Proving the ground-state spin of a six-site cluster with 10 bonds as the repulsion varies

The six sites have one orbital each, and the 10 bonds are 1–2–3–4–5–6, 1–4, 1–5, 2–4, 2–5 and 3–5. The Hamiltonian is H = −t Σ hᵢⱼ + U Σ nᵢ↑nᵢ↓, where hᵢⱼ = Σσ (c†ᵢσ cⱼσ + h.c.) hops along a bond. Here t = −1, so energies are in units of |t|.

E(S) is the finite model's lowest energy with four electrons and total spin S. Which spin is lowest at each point of 1 ≤ U ≤ 4?

Lower bounds are rounded down, intervals where the spin is proved are rounded inwards, and those that contain a crossing outwards. Percentages come from the printed intervals.

The one-electron levels are −1.767, −1.384, −1, 0, 0.441 and 3.710, so four free electrons close a shell below a gap of 0.384. Values on a grid prove nothing in between, but each E is a minimum of functions linear in U, and so is concave. It therefore lies above the chord through any two lower bounds, between their points, and below the straight line ⟨H(U)⟩ of any one trial state, whose slope is that state's number of doubly occupied sites. The lower bounds below come from verified Cholesky factorizations (the numbers of multiplets are 105 for S = 0 and 105 for S = 1; 0.07 s in all), and the lines from the lowest state at each point, rounded upwards.

U | E(0) ≥ | line above E(0) | E(1) ≥ | line above E(1) | other spins ≥
1 | −5.6702 | −6.1801 + 0.5101U | −5.5338 | −5.867 + 0.3333U | −4.1513
2 | −5.2485 | −5.9433 + 0.3475U | −5.2450 | −5.7411 + 0.2481U | −4.1513
2.4 | −5.1188 | −5.8442 + 0.3023U | −5.1514 | −5.6799 + 0.2203U | −4.1513
4 | −4.7401 | −5.4772 + 0.1844U | −4.8699 | −5.426 + 0.1391U | −4.1513

The lines above E(1) from U = 2.4 and 4 meet at U ≈ 3.1268, at a height of −4.9911. The nearest rival chord, under E(0), is at −4.9468 there and clears both ends too, so S = 1 on that whole interval. Between U = 2 and 2.4, the chord under E(1) minus the line −5.9433 + 0.3475U above E(0) goes from 0.0033 to −0.0421, which gives S = 0 from 2 up to 2.029. Between U = 2.4 and 2, the chord under E(0) minus the line −5.6799 + 0.2203U above E(1) goes from 0.03238 to −0.0092, which gives S = 1 from 2.4 down to 2.089. The points were chosen one at a time, each near the middle of a long stretch that was still open. Using every interval's chords and the lines from its two ends, they decide this much:

point added | proved | share of the range left open
1 and 4 | S = 0 on (1, 1.47); S = 1 on (3.25, 4) | 59%
2 | S = 0 on (1, 2.02); S = 1 on (2.6, 4) | 19%
2.4 | S = 0 on (1, 2.029); S = 1 on (2.048, 4) | 0.63%

The singlet and the triplet cross somewhere in 2.029 ≤ U ≤ 2.048. At U = 2 their lines' slopes are 0.3475 and 0.2481, so raising U favours the triplet.